A wire network of six cells at flux 1/4 per square

1 2 · · 3 ·
1 4 5 5 6 6

Equal digits mark the unit squares of one cell, and thin wires follow the cells' outlines. With f = 1/4 flux quanta per square, bound the lowest eigenvalue λ of (−i d/ds − a)², where a is the vector potential along a wire and junctions are Kirchhoff. In a superconductor, λ sets the Little–Parks shift of Tc.

Bounds are rounded outwards (lower ones down, upper ones up). Percentages come from the printed bounds.

From the picture's lower left corner, the junctions are at A(1, 2), B(1, 1), C(2, 1), D(4, 1), E(5, 1), F(1, 0), G(2, 0), H(4, 0). A ring of length P whose flux is δ from an integer costs at least (2πδ/P)². Share out each wire's kinetic energy among rings:

cells enclosed | wires | P | flux | level | share | share×level ≥
1 | AB AF BF | 6 | 1/2 | π²/36 | 1/3 | 0.091
2 | AB AC BC | 4 | 1/4 | π²/64 | 1/2 | 0.077
3 | DE DE′ | 4 | 1/4 | π²/64 | 2/3 | 0.102
4 | BC BF CG FG | 4 | 1/4 | π²/64 | 1/6 | 0.025
5 | CD CG DH GH | 6 | 1/2 | π²/36 | 1/3 | 0.091
6 | DE DH EH | 6 | 1/2 | π²/36 | 1/3 | 0.091
2, 4 | AB AC BF CG FG | 6 | 1/2 | π²/36 | 1/6 | 0.045
1, 2, 4, 5 | AC AF CD DH FG GH | 12 | 3/2 | π²/144 | 1/3 | 0.022
3, 4, 5, 6 | BC BF CD DE′ EH FG GH | 14 | 3/2 | π²/196 | 1/3 | 0.016

No wire's shares may exceed 1 in all, and each wire collects share×level from every ring through it. The phase θ is for later.

wire | cells beside it | ℓ | θ = 2πf∫x dy | share used | cost per probability
AB | 1, 2 | 1 | −π/2 | 1 | 0.091 + 0.077 + 0.045 = 0.213
AC | 2 | 2 | −π | 1 | 0.077 + 0.045 + 0.022 = 0.144
AF | 1 | 4 | 0 | 2/3 | 0.091 + 0.022 = 0.113
BC | 2, 4 | 1 | 0 | 1 | 0.077 + 0.025 + 0.016 = 0.118
BF | 1, 4 | 1 | −π/2 | 1 | 0.091 + 0.025 + 0.045 + 0.016 = 0.177
CD | 5 | 2 | 0 | 1 | 0.091 + 0.022 + 0.016 = 0.129
CG | 4, 5 | 1 | −π | 2/3 | 0.025 + 0.091 + 0.045 = 0.161
DE | 3, 6 | 1 | 0 | 1 | 0.102 + 0.091 = 0.193
DE′ | 3 | 3 | −π/2 | 1 | 0.102 + 0.016 = 0.118
DH | 5, 6 | 1 | −2π | 1 | 0.091 + 0.091 + 0.022 = 0.204
EH | 6 | 4 | −3π | 2/3 | 0.091 + 0.016 = 0.107
FG | 4 | 1 | 0 | 1 | 0.025 + 0.045 + 0.022 + 0.016 = 0.108
GH | 5 | 2 | 0 | 1 | 0.091 + 0.022 + 0.016 = 0.129

The cheapest wire bounds the whole, so λ ≥ 0.107, set by EH. From above, London's trial state has constant modulus. If its phase winds (1, 0, 0, 0, 1, 0) times around the cells, its loop currents 2πj obey Kirchhoff's equations, with lengths as resistances and winding − flux as the source:

6j₁ − j₂ − j₄ = 1 − 1/2
−j₁ + 4j₂ − j₄ = −1/4
4j₃ − j₆ = −1/4
−j₁ − j₂ + 4j₄ − j₅ = −1/4
−j₄ + 6j₅ − j₆ = 1 − 1/2
−j₃ − j₅ + 6j₆ = −1/2

Thus j ≈ (0.0663, −0.0571, −0.0843, −0.0449, 0.0613, −0.0872), and Σj×(right side) ≈ 0.15398. Times 4π², over the total length 24, this gives λ ≤ 0.2533. The windings (1, 0, 0, 0, 0, 1) give the next-lowest value, 0.2536.

Solving on each wire gives an exact count. The levels below k² number Σ⌊kℓ/π⌋ plus the negative pivots of the Hermitian matrix with diagonal Σ cot kℓ and off-diagonals −Σexp(iθ)/sin kℓ.

Here every kℓ is below π, so only the pivots count.

k | pivots, A to H | count
0.4647 | 2.45, 3.95, 3.26, 4.44, 0.522, 2.60, 0.241, 0.0063 | 0
0.4648 | 2.44, 3.95, 3.25, 4.43, 0.521, 2.60, 0.236, −0.010 | 1

The count gives 0.215946 ≤ λ ≤ 0.216040. The rings reach 50% of that upper bound, and London's exceeds it by 17%.

The three methods at this and other fields:

flux f | rings' bound, best shares | λ | London's bound | windings
1/20 | 0.0116 | 0.0189 to 0.0190 | 0.0191 | (0, 0, 0, 0, 0, 0)
1/10 | 0.0434 | 0.0743 to 0.0744 | 0.0764 | (0, 0, 0, 0, 0, 0)
1/5 | 0.0858 | 0.210 to 0.211 | 0.249 | (1, 0, 0, 0, 0, 1)
1/4 | 0.115 | 0.215946 to 0.216040 | 0.254 | (1, 0, 0, 0, 1, 0)
3/10 | 0.101 | 0.197 to 0.198 | 0.219 | (1, 0, 0, 0, 1, 1)
2/5 | 0.0511 | 0.163 to 0.164 | 0.248 | (1, 0, 0, 0, 1, 1)
1/2 | 0.0881 | 0.146 to 0.147 | 0.274 | (1, 0, 0, 1, 1, 1)